Building Bazley's bound for ¹A₁′, ³E′ and ¹E′ in Li₃H⁸⁺ (centred triangle, R = 1 bohr)

Two electrons move in the continuum around fixed nuclei: Li(1), Li(2) and Li(3) form an equilateral triangle, at a distance R from H at its centre, where R = 1. In atomic units Ĥ = h₁ + h₂ + 1/r₁₂, with h = −∇²/2 − 1/r_H − 3/r_Li(1) − 3/r_Li(2) − 3/r_Li(3). Energies omit the nuclear repulsion, 3·3/1 + 3·9/1.7321 ≈ 24.588. The point group is D3h, with H at (0, 0, 0), Li(1) at (1.00, 0, 0), Li(2) at (−0.50, 0.87, 0) and Li(3) at (−0.50, −0.87, 0). In each of the sectors ¹A₁′ (totally symmetric), ³E′ (transforming like x) and ¹E′, the levels are E₀ ≤ E₁ ≤ …, with each multiplet counted once. Which configurations carry the lower bound on E₀?

Bounds are rounded outwards (lower ones down, upper ones up). Gaps and percentages come from the printed numbers.

The states of h below −3.78 are counted by the eigenvalues above 1 of its Birman–Schwinger kernel. Expanding that in 1540 Sturmians, with a bound on the rest, shows that eigenvalue number 13 is at most 0.965, so there are only 12: 3×a₁′ + 3×e′ + a₂″ + e″. Gaussian orbitals |i⟩ approximate those, and a₂′ + 2×a₁′ + a₂″ + 2×e′ + e″ more, marked °, allow for correlation. Bounds on their residuals prove h ≥ Σ eᵢ|i⟩⟨i| − 3.78(1 − P), where P projects on all 22. These are the main ones used below, with their radius about the centre of charge, their mean inverse distance from each kind of centre (which shows where they sit) and their e:

orbital | √⟨r²⟩ | ⟨1/r_H⟩ | ⟨1/r_Li(1)⟩ | e
1a₁′ | 0.940 | 1.42 | 1.28 | −9.693
1e′ | 1.09 | 1.03 | 1.45 | −8.822
2a₁′ | 1.05 | 1.70 | 1.13 | −6.148
1a₂″ | 1.21 | 1.02 | 0.78 | −5.670
2e′ | 1.3 | 0.90 | 0.84 | −5.137
3a₁′ | 1.7 | 0.73 | 0.68 | −4.453
3e′ | 2.0 | 0.65 | 0.64 | −3.925
4a₁′° | 1.5 | 1.17 | 1.16 | −3.237
4e′° | 1.6 | 0.99 | 1.01 | −2.671
5a₁′° | 1.7 | 1.26 | 0.86 | −2.486
5e′° | 1.6 | 0.92 | 0.90 | −2.231

Without repulsion a configuration has its bare energy, the sum of its e. A state with an electron outside P is only known to lie above −9.693 − 3.78 = −13.473, a ceiling on every bound from these orbitals. Bazley's projection restores part of the repulsion: by Cauchy–Schwarz, 1/r₁₂ is at least the operator that is (Q r₁₂ Q)⁻¹ on a set Q of configurations and 0 elsewhere, so that replacement lowers every level. A bound is set either by an eigenvalue of the matrix inside Q or by something left outside. Q starts from the lowest configuration. Each later step adds the lowest one outside if that holds the bound down, and otherwise the one that gains most at that step. The first few give a certificate: with their bare energies D on a diagonal and a rounded matrix M ≥ Q r₁₂ Q, completing squares in D + M⁻¹ − x leaves as many negative ones as there are eigenvalues below x. That is done with the exact M⁻¹ and shown rounded, without terms under 0.0005, and rounding M and x can leave it a little below the table's row for the same configurations. The conclusions use each table's last row, and not these short certificates.

¹A₁′ has 5·6/2 (a₁′⊗a₁′) + 5·6/2 (e′⊗e′) + 2·3/2 (a₂″⊗a₂″) + 2·3/2 (e″⊗e″) + 1·2/2 (a₂′⊗a₂′) = 37 configurations. From above, 128 correlated Gaussians give −18.4256, which leaves 0.9604 to recover from bare (1a₁′)².

added to Q | its bare energy | bound set by | E₀ ≥ | recovered
(1a₁′)² | −9.693 − 9.693 = −19.386 | Q's matrix | −18.566 | 85.4%
(1e′)² | −8.822 − 8.822 = −17.644 | Q's matrix | −18.512 | 91.0%
1a₁′ 2a₁′ | −9.693 − 6.148 = −15.841 | Q's matrix | −18.498 | 92.5%
1a₁′ 3a₁′ | −9.693 − 4.453 = −14.146 | Q's matrix | −18.489 | 93.4%
1a₁′ 5a₁′° | −9.693 − 2.486 = −12.179 | Q's matrix | −18.483 | 94.0%
(2a₁′)² | −6.148 − 6.148 = −12.296 | Q's matrix | −18.477 | 94.6%
(1a₂″)² | −5.670 − 5.670 = −11.340 | Q's matrix | −18.474 | 95.0%
all 37 |  | Q's matrix | −18.457 | 96.7%

For the first three, with x = −18.499:

rows of M | rows of M⁻¹, to four decimals | diagonal of D + M⁻¹ − x
1.219  −0.408  0.236 | 0.9486  0.3321  −0.0880 | 0.0616
−0.408  1.073  −0.348 | 0.3321  1.1424  0.2595 | 1.9974
0.236  −0.348  1.230 | −0.0880  0.2595  0.9033 | 3.5613

The quadratic form is about 3.561(v₃ − 0.025v₁ + 0.073v₂)² + 1.979(v₂ + 0.171v₁)² + 0.0014v₁². Outside Q nothing is below 1a₁′ 3a₁′ at −14.146, so E₀ ≥ −18.499, against the table's −18.498.

³E′ has 5·5 (a₁′⊗e′) + 5·4/2 (e′⊗e′) + 5·1 (e′⊗a₂′) + 2·2 (a₂″⊗e″) + 2·1/2 (e″⊗e″) = 45 configurations. From above, 128 correlated Gaussians give −17.8403, which leaves 0.6747 to recover from bare 1a₁′ 1e′.

added to Q | its bare energy | bound set by | E₀ ≥ | recovered
1a₁′ 1e′ | −9.693 − 8.822 = −18.515 | Q's matrix | −17.894 | 92.0%
1e′ 2a₁′ | −8.822 − 6.148 = −14.970 | Q's matrix | −17.873 | 95.2%
1e′ 2e′ | −8.822 − 5.137 = −13.959 | Q's matrix | −17.866 | 96.2%
1a₁′ 3e′ | −9.693 − 3.925 = −13.618 | Q's matrix | −17.863 | 96.6%
1a₁′ 5e′° | −9.693 − 2.231 = −11.924 | Q's matrix | −17.859 | 97.2%
1e′ 4e′° | −8.822 − 2.671 = −11.493 | Q's matrix | −17.857 | 97.5%
1e′ 4a₁′° | −8.822 − 3.237 = −12.059 | Q's matrix | −17.857 | 97.5%
all 45 |  | Q's matrix | −17.849 | 98.7%

For the first three, with x = −17.867:

rows of M | rows of M⁻¹, to four decimals | diagonal of D + M⁻¹ − x
1.609  −0.308  −0.177 | 0.6552  0.1346  0.0720 | 0.0072
−0.308  1.498  0.003 | 0.1346  0.6952  0.0135 | 3.5922
−0.177  0.003  1.606 | 0.0720  0.0135  0.6306 | 4.5386

The quadratic form is about 4.539(v₃ + 0.016v₁ + 0.003v₂)² + 3.592(v₂ + 0.037v₁)² + 0.0010v₁². Outside Q nothing is below 1a₁′ 2e′ at −14.830, so E₀ ≥ −17.867, against the table's −17.866.

¹E′ has 5·5 (a₁′⊗e′) + 5·6/2 (e′⊗e′) + 5·1 (e′⊗a₂′) + 2·2 (a₂″⊗e″) + 2·3/2 (e″⊗e″) = 52 configurations. From above, 128 correlated Gaussians give −17.4763, which leaves 1.0387 to recover from bare 1a₁′ 1e′.

added to Q | its bare energy | bound set by | E₀ ≥ | recovered
1a₁′ 1e′ | −9.693 − 8.822 = −18.515 | (1e′)² | −17.644 | 83.9%
(1e′)² | −8.822 − 8.822 = −17.644 | Q's matrix | −17.562 | 91.7%
1a₁′ 3e′ | −9.693 − 3.925 = −13.618 | Q's matrix | −17.551 | 92.8%
1e′ 3a₁′ | −8.822 − 4.453 = −13.275 | Q's matrix | −17.545 | 93.4%
1e′ 2e′ | −8.822 − 5.137 = −13.959 | Q's matrix | −17.540 | 93.9%
1a₁′ 2e′ | −9.693 − 5.137 = −14.830 | Q's matrix | −17.537 | 94.2%
1e′ 4e′° | −8.822 − 2.671 = −11.493 | Q's matrix | −17.533 | 94.5%
all 52 |  | Q's matrix | −17.512 | 96.6%

For the first three, with x = −17.552:

rows of M | rows of M⁻¹, to four decimals | diagonal of D + M⁻¹ − x
1.032  −0.432  −0.179 | 1.1297  0.3459  0.0920 | 0.1667
−0.432  1.401  0.038 | 0.3459  0.8200  0.0150 | 0.7280
−0.179  0.038  2.055 | 0.0920  0.0150  0.4944 | 4.4284

The quadratic form is about 4.428(v₃ + 0.021v₁ + 0.003v₂)² + 0.728(v₂ + 0.475v₁)² + 0.0008v₁². Outside Q nothing is below 1e′ 2a₁′ at −14.970, so E₀ ≥ −17.552, against the table's −17.551.

Taking out of the full Q every configuration with an orbital of one symmetry lowers the bounds by:

orbitals | ¹A₁′ | ³E′ | ¹E′
a₁′ | 0.929 (to bare (1a₁′)²) | 0.666 (to bare 1a₁′ 1e′) | 1.003 (to bare 1a₁′ 1e′)
e′ | 0.058 | 0.666 (to bare 1a₁′ 1e′) | 1.003 (to bare 1a₁′ 1e′)
a₂″ | 0.006 | 0.001 | 0.005
e″ | 0.001 | 0.001 | 0.005
a₂′ | under 0.001 | 0.001 | 0.002

The full bounds took 15 s. In the vector that attains each (uncertified), the slack comes from the projected repulsion and from replacing h by e. Those two parts reach from the unrounded bound up to that vector's own true energy, and so need not add up to the gap to the Gaussians' upper bound. That gap is also given relative to the ionization energy (the ion's ground energy, from a separate trial function, less this level's upper bound: −9.692 + 18.425 = 8.733 for ¹A₁′, −9.692 + 17.840 = 8.148 for ³E′, −9.692 + 17.476 = 7.784 for ¹E′).

sector | leading weights | true − projected repulsion | ⟨h₁ + h₂⟩ − bare | gap
¹A₁′ | (1a₁′)² 0.960, (1e′)² 0.036, 1a₁′ 2a₁′ 0.0024 | 0.8850 − 0.8516 = 0.0334 | 0.0031 | 0.0314 (0.36%)
³E′ | 1a₁′ 1e′ 0.997, 1e′ 2a₁′ 0.0017, 1e′ 2e′ 0.00027 | 0.6631 − 0.6572 = 0.0059 | 0.0026 | 0.0087 (0.11%)
¹E′ | 1a₁′ 1e′ 0.785, (1e′)² 0.213, 1a₁′ 3e′ 0.00054 | 0.8524 − 0.8084 = 0.0440 | 0.0027 | 0.0357 (0.46%)